Two equal rooms joined by two doors

The hard box 0 < x < 10, 0 < y < 6 has a thin hard wall at x = 5, open for 0 < y < 1 and 3 < y < 5. Bound the lowest levels of the continuum −∇².

Bounds, including those on the lowest level's shift, are rounded outwards (lower ones down, upper ones up). Gaps and the shift come from the printed numbers.

Without the wall, the first levels are 17π²/450 = 0.3729 and 61π²/900 = 0.6689399. With the doors shut, the first is 61π²/900 = 0.6689399. At energy E, the mode sin qy with q = mπ/6 has κ = √(q² − E), and with unit value at the wall and zero at both ends, its slope drops there by D = 2κ coth 5κ.

Weinstein's method lowers the levels by relaxing ψ = 0 on the wall to the single condition ∫gψ dy = 0. Take g = 2 on (1, 1.25), 3 on (1.25, 2.75), 12 on (2.75, 3), 8 on (5, 5.25) and 1 on (5.25, 6), so that G = ∫g sin qy dy = [2 cos(q) + cos(5q/4) + 9 cos(11q/4) − 12 cos(3q) + 8 cos(5q) − 7 cos(21q/4) − cos(6q)]/q. At E = 0.593:

m | κ | D | G | G²/D ≤
1 | 0.564663i | −3.428 | 8.096 | −19.12
2 | 0.7097 | 1.422 | 2.498 | 4.39
3 | 1.369 | 2.738 | −0.094 | 0.01
4 | 1.9477 | 3.895 | −5.286 | 7.18
5 | 2.502 | 5.004 | 3.058 | 1.87
6 | 3.046 | 6.092 | −0.357 | 0.03
7 | 3.5834 | 7.167 | −2.058 | 0.60
8 | 4.1174 | 8.235 | −1.432 | 0.25
9 | 4.649 | 9.298 | 0.800 | 0.07
10 | 5.179 | 10.36 | 3.741 | 1.36

The later terms add at most 3.23, for a total of at most −0.13. A negative total means that the constraint removes the one level below E, so λ₁ ≥ 0.593. From above, let ψ solve −∇²ψ = Eψ in each room. Across the doors it is piecewise linear, with 0 at the ends and 1 at 0.5, 6 at 3.5, 6 at 4 and 5 at 4.5. Its transform is F = [4 sin(q/2) − 2 sin(q) − 12 sin(3q) + 12 sin(7q/2) + 2 sin(4q) + 8 sin(9q/2) − 10 sin(5q)]/q². At E = 0.609:

m | κ | D | F | F²D ≤
1 | 0.57866i | −4.565 | 7.351 | −246.6
2 | 0.6983 | 1.399 | −6.204 | 53.9
4 | 1.9436 | 3.887 | 5.133 | 102.5
5 | 2.499 | 4.998 | −2.687 | 36.1
7 | 3.581 | 7.162 | 1.567 | 17.6
8 | 4.1155 | 8.231 | 0.296 | 0.8
10 | 5.178 | 10.36 | −0.627 | 4.1
11 | 5.706 | 11.41 | 1.042 | 12.4
13 | 6.762 | 13.52 | −0.746 | 7.6
14 | 7.289 | 14.58 | 0.320 | 1.5

The modes that the table skips have F = 0. The later terms add at most 5.6, for a total of at most −4.5. This has the sign of ∫|∇ψ|² − Eψ², so λ₁ ≤ 0.609. With several functions of each kind the sums become matrices, whose negative eigenvalues count the levels. The first row below starts afresh, with a constant g on each piece of wall and a single hat function in each door, and later rows subdivide these, most finely near the wall's tips. Levels that the first row already fixes to within 0.05% are left out.

functions g, ψ | λ₁ | λ₃ | λ₅ | λ₁'s gap/shift | time
2, 2 | 0.570 to 0.619 | 1.26 to 1.41 | 1.589 to 1.662 | 70% | 90 ms
9, 7 | 0.5950 to 0.6034 | 1.353 to 1.373 | 1.611 to 1.628 | 12% | 0.2 s
16, 14 | 0.5980 to 0.6003 | 1.360 to 1.366 | 1.616 to 1.621 | 3.3% | 0.2 s
33, 31 | 0.59898 to 0.59918 | 1.363 to 1.364 | 1.618 to 1.619 | 0.29% | 0.4 s

The shift of λ₁ from the shut room is 0.06975 to 0.06996, and the table divides by the first. This shift is also the splitting from the lowest odd state, since that ignores the doors.